Ground-state bootstrap of two coupled Kerr oscillators and one linear mode with two-photon driving

Bosonic modes a, b and c have, with no cut-off on the number of quanta,
  H = a†²a² − a†a + 0.5(a†² + a²) + b†²b² − b†b + 0.5(b†² + b²) + 2c†c + 0.25(a†b + b†a) + 0.25(b†c + c†b) + 0.25(a†c + c†a).
Bound its lowest eigenvalue E₀ on both sides.

Bounds, including derived ones, are rounded outwards (lower ones down, upper ones up). Widths and growth factors come from the printed numbers.

Means are taken in a ground state, averaged over (a, b, c) → (−a, −b, −c), (a, b) → (b, a) and complex conjugation, so they are real. The equations of motion are
  [a, H] = 2a†a² + a† − a + 0.25b + 0.25c
  [b, H] = 2b†b² + 0.25a + b† − b + 0.25c
  [c, H] = 0.25a + 0.25b + 2c
Stationarity, ⟨[O, H]⟩ = 0, gives
  O = a²: 4⟨a†a³⟩ + 2⟨a†a⟩ + 0.5⟨ab⟩ + 0.5⟨ac⟩ + 1 = 0
  O = ab: 2⟨a†a²b⟩ + 2⟨b†ab²⟩ + 0.25⟨a²⟩ − 2⟨ab⟩ + 2⟨b†a⟩ + 0.25⟨ac⟩ + 0.25⟨b²⟩ + 0.25⟨bc⟩ = 0
  O = c²: 0.5⟨ac⟩ + 0.5⟨bc⟩ + 4⟨c²⟩ = 0
  O = b²: 4⟨b†b³⟩ + 0.5⟨ab⟩ + 2⟨b†b⟩ + 0.5⟨bc⟩ + 1 = 0
  O = c†b: 2⟨b†c†b²⟩ − 0.25⟨b†a⟩ + 0.25⟨c†a⟩ − 0.25⟨b†b⟩ + ⟨bc⟩ − 3⟨c†b⟩ + 0.25⟨c†c⟩ = 0
No operator lowers the ground energy, so ⟨O†[H, O]⟩ ≥ 0:
  O = a: −2⟨a†²a²⟩ − ⟨a²⟩ + ⟨a†a⟩ − 0.25⟨b†a⟩ − 0.25⟨c†a⟩ ≥ 0
  O = a†: 2⟨a†²a²⟩ + ⟨a²⟩ + 3⟨a†a⟩ + 0.25⟨b†a⟩ + 0.25⟨c†a⟩ − 1 ≥ 0
  O = c: −0.25⟨c†a⟩ − 0.25⟨c†b⟩ − 2⟨c†c⟩ ≥ 0
  O = c†: 0.25⟨c†a⟩ + 0.25⟨c†b⟩ + 2⟨c†c⟩ + 2 ≥ 0
  O = a†a: −2⟨a²⟩ − 0.25⟨b†a⟩ − 0.25⟨c†a⟩ ≥ 0
  O = a†b: 2⟨a†²b†a²b⟩ − 2⟨a†b†²ab²⟩ − 0.25⟨a†b†a²⟩ + ⟨b†a²b⟩ − ⟨a†ab²⟩ + 4⟨a†b†ab⟩ − 0.25⟨a†c†ab⟩ + 0.25⟨b†²ab⟩ + 0.25⟨b†c†ab⟩ − 2⟨b†²b²⟩ − 0.25⟨b†a⟩ − ⟨b²⟩ − 0.25⟨c†b⟩ ≥ 0

For a short certificate, H equals −3.44 + Σ v†Gv, where the positive pivots of G's Gaussian elimination show that it is a sum of squares:
  v = (b², a², b†b, b†a, a†b, a†a, b†², 1), G = [0.2304, 0.041, −0.115, 0.0002, 0, −0.041, 0, 0.47; 0.041, 0.44, 0, 0, 0, 0, 0, 0.5; −0.115, 0, 0.745, 0.0763, −0.0763, −0.0415, 0.115, −0.95905; 0.0002, 0, 0.0763, 0.0416, −0.041, −0.14, 0, 0.114; 0, 0, −0.0763, −0.041, 0.0414, 0.14, −0.0002, −0.1128; −0.041, 0, −0.0415, −0.14, 0.14, 0.56, 0.041, −0.8173; 0, 0, 0.115, 0, −0.0002, 0.041, 0.0246, −0.2; 0.47, 0.5, −0.95905, 0.114, −0.1128, −0.8173, −0.2, 3.3908], pivots ≈ 0.23, 0.43, 0.69, 0.033, 9.9×10⁻⁴, 0.0064, 3.9×10⁻⁴, 0.027
    v†Gv = a†²a² + b†²b² + 0.5(a†² + a²) − 1.033a†a + 0.2175(a†b + b†a) + 0.5(b†² + b²) − 1.0333b†b + 3.44
  v = (c, b, a), G = [2, 0.25, 0.25; 0.25, 0.0333, 0.0325; 0.25, 0.0325, 0.033], pivots ≈ 2.0, 0.0021, 9.9×10⁻⁴
    v†Gv = 0.033a†a + 0.0325(a†b + b†a) + 0.25(a†c + c†a) + 0.0333b†b + 0.25(b†c + c†b) + 2c†c
So E₀ ≥ −3.44.

By themselves, squares O†O with O above weight 2 add nothing, since their leading terms can't cancel. They count in the rows that impose both ⟨O†O⟩ ≥ 0 and ⟨O†[H, O]⟩ ≥ 0. The weights are 1 for a and b and 2 for c. The table has the least and greatest ⟨H⟩ that the constraints allow, for all O up to a weight, from exactly checked semidefinite duals. The width between them is relative to 0.508, the best upper bound's gain over the best coherent state, whose energy is about −2.531.

constraints | free moments | lower | upper | width | seconds
squares only | 19 | −3.171 | none | — | 0.04
both, weight 2 | 28 | −3.171 | −0.747 | 4.8 | 0.1
both, weight 3 | 84 | −3.083 | −2.131 | 1.9 | 0.6
both, weight 4 | 201 | −3.0389155 | −3.000 | 0.077 | 10

A trial state with 18 oscillator states a mode gives E₀ ≤ −3.0389101. With constraints left out at weight 3, each bound's distance from the opposite end of the best interval, [−3.0389155, −3.0389101], grows by the factor in brackets:

restriction | lower | upper
O above weight 2 only annihilates | −3.136 (×2.2) | −1.364 (×1.8)
O above weight 2 has at most one creation operator | −3.099 (×1.4) | −1.789 (×1.4)
no O above weight 2 mixes modes | −3.126 (×2.0) | −1.852 (×1.3)
⟨O†[H, O]⟩ ≥ 0 only to weight 2, stationarity kept | −3.084 (×1.0) | −1.798 (×1.4)
⟨O†O⟩ only to weight 2 | −3.151 (×2.5) | −1.662 (×1.5)

With ⟨H⟩ at most the trial state's energy, the constraints bound other means, beside uncertified values.

mean of | certified at weight 3 | an optimum with squares only
a†a | [1.24, 1.39] | 1.38
c†c | [0.0013, 0.0109] | 0.013
a†²a² | [0.74, 1.07] | 0.98
a†² + a² | [−1.90, −1.60] | −1.85
a†b + b†a | [−2.28, −1.39] | −1.96
a†b† + ab | [1.19, 2.20] | 1.82
a†b†ab | [1.48, 1.87] | 1.87

The best coherent state, rounded to a = 1.1i, b = −1.1i and c = 0, gives E₀ ≤ −2.516. On the Fock states |0, 2, 0⟩, |1, 1, 0⟩, |1, 3, 0⟩, |2, 2, 0⟩, |3, 1, 0⟩,
  H = [0, 0.25√2, 0, 0.5√2, 0; 0.25√2, −2, 0.5√6, 0, 0.5√6; 0, 0.5√6, 2, 0.25√6, 0; 0.5√2, 0, 0.25√6, 0, 0.25√6; 0, 0.5√6, 0, 0.25√6, 2],
and the vector (−0.17, 1, −0.28, 0.17, −0.28) gives E₀ ≤ −2.74. The ratio ⟨a†²a²⟩/⟨a†a⟩² is in [0.38, 0.70], so the number distribution is narrower than Poisson's.